CH₂⁷⁺ as a scalene triangle: a lower bound from the local energy of a combination of Slater functions

An electron moves around these fixed nuclei, with positions (x, y, z) in bohr:
  1: charge 6 at (0, 0, 0)
  2: charge 1 at (−0.21, −0.28, 0)
  3: charge 1 at (0.3, −0.25, 0)
E is the ground-state energy. In atomic units, without the constant repulsion between the nuclei, H = −∇²/2 + V, where V is the sum over the nuclei of −(charge)/(distance from the nucleus). Write Δ for ∇².
A variational calculation with many Gaussians gives E ≈ −23.326 (computed). The task is to prove a lower bound without a basis set.

Terms that are alike share a coefficient, and are written as sums:
  Σ is over all the nuclei
  Σ_A is over nucleus 1
  Σ_C is over nucleus 3
  Σ_K is over the pair (1, 2), 0.35 apart
  Σ_L is over the pair (1, 3), 0.39 apart
  Σ_M is over the pair (2, 3), 0.51 apart
  Σ_T is over the triple (1, 2, 3)
Inside a sum, a, b and d are the electron's distances from the first, second and third nucleus. So |∇a| = 1 and Δa = 2/a, and c = ∇a·∇b is the cosine of the angle between the directions to the two nuclei. Also r² = x² + y² + z².

For a positive function P, which may have cusps but no kink across a surface, the local energy of φ = P is
  W = Hφ/φ = V − ΔP/(2P).
For any state ψ, integration by parts gives ⟨ψ|H − W|ψ⟩ = ∫|∇ψ − ψ∇φ/φ|²/2 ≥ 0, so E ≥ inf W (Barta's inequality). If P is a linear combination of fixed functions, W ≥ a given bound is one linear constraint on the coefficients for each point, so the best bound comes from linear programs, and needs no integrals. Only a few constraints are active. Adding a multiple of f to P changes W at the rate ((V − W)f − Δf/2)/P. The sum of these rates, weighted by the active constraints' Lagrange multipliers, is the rate at which the best bound starts to change, so it gives the coefficient's sign. The exception is an f that outgrows P far away, as a negative coefficient would then make P negative. Limits are for ε → 0⁺. Where W diverges, the constraint is that its leading coefficient is not negative, and the rates are those of that coefficient. The rates use the printed coefficients. Multipliers and optimized values are only computed. The multipliers add up to 1, apart from those where W diverges, and negligible ones are left out. “Proved” means that P > 0 and W ≥ the bound were verified for all configurations by interval arithmetic on boxes, with 1/r as a coordinate far away, and with each pole bounded through its coefficient. Proved bounds are rounded down, and the gaps and their percentages come from the bounds and E as printed.

Far away, W tends to −k²/2 if P falls off as exp(−kr), so the bound can only approach E if k ≤ √(−2E) ≈ 6.83. Start with equal orbitals on all the nuclei, P = Σ(exp(−6.5a)). At a nucleus, W has a pole with coefficient 6.5/P minus the charge. For one nucleus of each kind:
  nucleus 1: P ≈ 1.182, coefficient −0.501
  nucleus 2: P ≈ 1.139, coefficient 4.707
  nucleus 3: P ≈ 1.115, coefficient 4.830
A negative pole leaves W unbounded below, so this gives no bound.

Each new term comes from a scan of simple ones, with exponents and constants sized from the variational calculation. Every candidate in turn is added, with all the coefficients roughly optimized, and is set aside if that fails or makes them very large. One of the rest is picked by how close its bound comes to the computed E, with a penalty for a long formula. The other candidates shown are sampled afterwards, favouring those that gain, but leaving out any that beat it or nearly tie. Pairs of the candidates shown are tried too, though some may be skipped. A pair is kept only if it looks clearly better than those tried that include the term picked and have no tiny coefficient. The search also tries dropping a term that it added earlier. These tries are reported only when they are adopted.

Round 1. About 120 candidates are tried for a term βf, including these:
  f = Σ_K((a² − b²) exp(−10a)), Δf = Σ_K((−60a + 20b²/a + 100a² − 100b² + 40bc) exp(−10a)).
  f = Σ_K(exp(−6.5a)/(0.2 + b)), Δf = Σ_K((−13/(a(0.2 + b)) + 42.25/(0.2 + b) − 2/(b(0.2 + b)²) + 13c/(0.2 + b)² + 2/(0.2 + b)³) exp(−6.5a)).
  f = Σ_A(exp(−6.5a)), Δf = Σ_A((42.25 − 13/a) exp(−6.5a)).
  f = Σ_K(b exp(−6.5a)), Δf = Σ_K((2/b − 13b/a + 42.25b − 13c) exp(−6.5a)). It outgrows P far away, so β ≥ 0.
With all the coefficients optimized again:
  f | best β | bound
  Σ_K((a² − b²) exp(−10a)) | −1.6 | −44.1
  Σ_K(exp(−6.5a)/(0.2 + b)) | 2.4 | −30.6
  Σ_A(exp(−6.5a)) | 12 | −27.1
  Σ_K(b exp(−6.5a)) | 3.4 | −46.8
Keep Σ_A(exp(−6.5a)), so that P = Σ(exp(−6.5a)) + β Σ_A(exp(−6.5a)).
With β = 10, E ≥ −27.2 is proved, which leaves a gap of 3.9 to the computed E.
At the optimum, the active constraint is:
  (1) (−0.04, −0.21, 0), 0.18 from nucleus 2: multiplier 1

Round 2. About 120 candidates are tried for a term γf, including these:
  f = z² exp(−10√(0.05 + r²)), Δf = (2 + 100r²z²/(0.05 + r²) + 10r²z²/((0.05 + r²)√(0.05 + r²)) − 70z²/√(0.05 + r²)) exp(−10√(0.05 + r²)).
  f = y exp(−10√(0.05 + r²)), Δf = (100r²y/(0.05 + r²) + 10r²y/((0.05 + r²)√(0.05 + r²)) − 50y/√(0.05 + r²)) exp(−10√(0.05 + r²)).
  f = y² exp(−10√(0.05 + r²)), Δf = (2 + 100r²y²/(0.05 + r²) + 10r²y²/((0.05 + r²)√(0.05 + r²)) − 70y²/√(0.05 + r²)) exp(−10√(0.05 + r²)).
  f = exp(−6.5√(0.05 + r²)), Δf = (42.25r²/(0.05 + r²) + 6.5r²/((0.05 + r²)√(0.05 + r²)) − 19.5/√(0.05 + r²)) exp(−6.5√(0.05 + r²)).
  f = Σ_K(exp(−6.5a − 3.25b)), Δf = Σ_K((−13/a − 6.5/b + 10.5625(5 + 4c)) exp(−6.5a − 3.25b)).
  f = Σ_L(ab exp(−5a − 5b)), Δf = Σ_L((2a/b + 2b/a − 10a(2 + c) − 10b(2 + c) + 2c + 50ab(1 + c)) exp(−5a − 5b)).
With all the coefficients optimized again:
  f | rate at (1) | best γ | bound
  z² exp(−10√(0.05 + r²)) | −0.014 | −46 | −26.5
  y exp(−10√(0.05 + r²)) | −0.12 | −18 | −25.4
  y² exp(−10√(0.05 + r²)) | 0.031 | 44 | −26.5
  exp(−6.5√(0.05 + r²)) | 0.30 | 3.5 | −26.2
  Σ_K(exp(−6.5a − 3.25b)) | 1.0 | 0.66 | −27.0
  Σ_L(ab exp(−5a − 5b)) | 0.016 | 77 | −26.6
Keep y exp(−10√(0.05 + r²)), so that P = Σ(exp(−6.5a)) + β Σ_A(exp(−6.5a)) + γy exp(−10√(0.05 + r²)).
With γ = −20 and β = 12, E ≥ −25.4 is proved, which leaves a gap of 2.1.
At the optimum, the active constraints are:
  (1) (0.17, −0.13, 0), 0.18 from nucleus 3: multiplier 0.69
  (2) (0.02, 0.23, 0), 0.23 from nucleus 1: multiplier 0.31

Round 3. So far k = 6.5. Try other values in P = Σ(exp(−ka)) + β Σ_A(exp(−ka)) + γy exp(−10√(0.05 + r²)), optimizing the coefficients for each:
  k = 4.9: no bound
  k = 5.4: no bound
  k = 5.9: no bound
  k = 6.4: −25.18
  k = 6.5: −25.36
  k = 6.8: −26.08
Keep k = 6.4, so that P = Σ(exp(−6.4a)) + β Σ_A(exp(−6.4a)) + γy exp(−10√(0.05 + r²)).
With γ = −20 and β = 11.5, E ≥ −25.19 is proved, which leaves a gap of 1.9.
At the optimum, the active constraints are:
  (1) (0.17, −0.13, 0), 0.18 from nucleus 3: multiplier 0.69
  (2) (0.02, 0.22, 0), 0.22 from nucleus 1: multiplier 0.31

Round 4. About 120 candidates are tried for a term δf, including these:
  f = Σ_T(exp(−2.2a − 2.2b − 2.2d)).
  f = y² exp(−6.4√(0.05 + r²))/(0.05 + r²), Δf = (2/(0.05 + r²) − 44.8y²/((0.05 + r²)√(0.05 + r²)) − 14y²/(0.05 + r²)² + 40.96r²y²/(0.05 + r²)² + 32r²y²/((0.05 + r²)²√(0.05 + r²)) + 8r²y²/(0.05 + r²)³) exp(−6.4√(0.05 + r²)).
  f = Σ_C(a exp(−6.4a)), Δf = Σ_C((2/a − 25.6 + 40.96a) exp(−6.4a)). It outgrows P far away, so δ ≥ 0.
  f = Σ_C(exp(−6.4a)/(0.2 + a)), Δf = Σ_C((−12.8/(a(0.2 + a)) + 40.96/(0.2 + a) − 2/(a(0.2 + a)²) + 12.8/(0.2 + a)² + 2/(0.2 + a)³) exp(−6.4a)).
  f = Σ_L((a + b)² exp(−3.2a − 3.2b)), Δf = Σ_L((4(a + b)/a − 6.4(a + b)²/a + 4(a + b)/b − 6.4(a + b)²/b + 4(1 + c) − 25.6(1 + c)(a + b) + 20.48(1 + c)(a + b)²) exp(−3.2a − 3.2b)). It outgrows P far away, so δ ≥ 0.
With all the coefficients optimized again:
  f | rates at (1), (2) | weighted sum | best δ | bound
  Σ_T(exp(−2.2a − 2.2b − 2.2d)) | 0.67, −0.12 | 0.43 | 40 | −24.23
  y² exp(−6.4√(0.05 + r²))/(0.05 + r²) | 0.14, 1.4 | 0.53 | 0.52 | −25.07
  Σ_C(a exp(−6.4a)) | 0.14, −0.034 | 0.086 | 0.38 | −25.15
  Σ_C(exp(−6.4a)/(0.2 + a)) | −0.99, −0.31 | −0.78 | −0.087 | −25.10
  Σ_L((a + b)² exp(−3.2a − 3.2b)) | −0.36, 0.063 | −0.23 | no gain (meaning under about 1% of what is left to gain)
Keep Σ_T(exp(−2.2a − 2.2b − 2.2d)), so that P = Σ(exp(−6.4a)) + β Σ_A(exp(−6.4a)) + γy exp(−10√(0.05 + r²)) + δ Σ_T(exp(−2.2a − 2.2b − 2.2d)).
With δ = 40, γ = −70 and β = 97, E ≥ −24.25 is proved, which leaves a gap of 0.92.
At the optimum, the active constraints are:
  (1) (−0.16, −0.02, 0), 0.16 from nucleus 1: multiplier 0.84
  (2) (0.08, 0.16, 0), 0.18 from nucleus 1: multiplier 0.16

Round 5. About 120 candidates are tried for a term ηf, including these:
  f = y exp(−10√(0.1 + r²)), Δf = (100r²y/(0.1 + r²) + 10r²y/((0.1 + r²)√(0.1 + r²)) − 50y/√(0.1 + r²)) exp(−10√(0.1 + r²)).
  f = Σ_M(exp(−3.2a − 3.2b)), Δf = Σ_M((−6.4/a − 6.4/b + 20.48(1 + c)) exp(−3.2a − 3.2b)).
  f = Σ_M(ab exp(−10a − 10b)), Δf = Σ_M((2a/b + 2b/a − 20a(2 + c) − 20b(2 + c) + 2c + 200ab(1 + c)) exp(−10a − 10b)).
  f = Σ_L((b² − a²) exp(−10b)), Δf = Σ_L((20a²/b − 60b − 100a² + 40ac + 100b²) exp(−10b)).
  f = Σ_L(exp(−5.12a − 1.28b)), Δf = Σ_L((−10.24/a − 2.56/b + 1.6384(17 + 8c)) exp(−5.12a − 1.28b)).
One more from the sample is left out, because its weighted sum of rates is unreliable.
With all the coefficients optimized again:
  f | rates at (1), (2) | weighted sum | best η | bound
  y exp(−10√(0.1 + r²)) | −0.00055, 0.0050 | 0.00034 | no gain
  Σ_M(exp(−3.2a − 3.2b)) | −0.028, −0.019 | −0.027 | −10 | −23.98
  Σ_M(ab exp(−10a − 10b)) | −0.000050, −0.000025 | −0.000046 | −3100 | −24.11
  Σ_L((b² − a²) exp(−10b)) | −0.00060, −0.00014 | −0.00053 | no gain
  Σ_L(exp(−5.12a − 1.28b)) | −0.022, 0.0020 | −0.018 | −1.4 | −24.21
Keep Σ_M(exp(−3.2a − 3.2b)), so that P = Σ(exp(−6.4a)) + β Σ_A(exp(−6.4a)) + γy exp(−10√(0.05 + r²)) + δ Σ_T(exp(−2.2a − 2.2b − 2.2d)) + η Σ_M(exp(−3.2a − 3.2b)).
With η = −10, δ = 27, γ = −20 and β = 46, E ≥ −23.99 is proved, which leaves a gap of 0.66.
At the optimum, the active constraints are:
  (1) (−0.16, 0.01, 0), 0.16 from nucleus 1: multiplier 0.93
  (2) (0.14, −0.61, 0), 0.39 from nucleus 3: multiplier 0.07

Round 6. About 120 candidates are tried for a term ζf, including these:
  f = z² exp(−10√(0.1 + r²)), Δf = (2 + 100r²z²/(0.1 + r²) + 10r²z²/((0.1 + r²)√(0.1 + r²)) − 70z²/√(0.1 + r²)) exp(−10√(0.1 + r²)).
  f = Σ_L((b² − a²) exp(−20b)), Δf = Σ_L((40a²/b − 120b − 400a² + 80ac + 400b²) exp(−20b)).
  f = Σ_K(b exp(−6.4a)), Δf = Σ_K((2/b − 12.8b/a + 40.96b − 12.8c) exp(−6.4a)). It outgrows P far away, so ζ ≥ 0.
  f = z² exp(−10√(0.05 + r²)).
Two more from the sample are left out, because their weighted sums of rates are unreliable.
With all the coefficients optimized again:
  f | rates at (1), (2) | weighted sum | best ζ | bound
  z² exp(−10√(0.1 + r²)) | −0.0015, −0.00065 | −0.0014 | −100 | −23.85
  Σ_L((b² − a²) exp(−20b)) | −0.000040, 0.0079 | 0.00052 | no gain
  Σ_K(b exp(−6.4a)) | −0.072, 0.039 | −0.064 | no gain
  z² exp(−10√(0.05 + r²)) | −0.0033, −0.00094 | −0.0031 | −40 | −23.87
Keep z² exp(−10√(0.1 + r²)), so that P = Σ(exp(−6.4a)) + β Σ_A(exp(−6.4a)) + γy exp(−10√(0.05 + r²)) + δ Σ_T(exp(−2.2a − 2.2b − 2.2d)) + η Σ_M(exp(−3.2a − 3.2b)) + ζz² exp(−10√(0.1 + r²)).
With ζ = −100, η = −11, δ = 30, γ = −20 and β = 50, E ≥ −23.86 is proved, which leaves a gap of 0.53.

In all, P = Σ(exp(−6.4a)) + 50 Σ_A(exp(−6.4a)) − 20y exp(−10√(0.05 + r²)) + 30 Σ_T(exp(−2.2a − 2.2b − 2.2d)) − 11 Σ_M(exp(−3.2a − 3.2b)) − 100z² exp(−10√(0.1 + r²))
gives E ≥ −23.86. The gap is 2.3% of the binding energy, −E.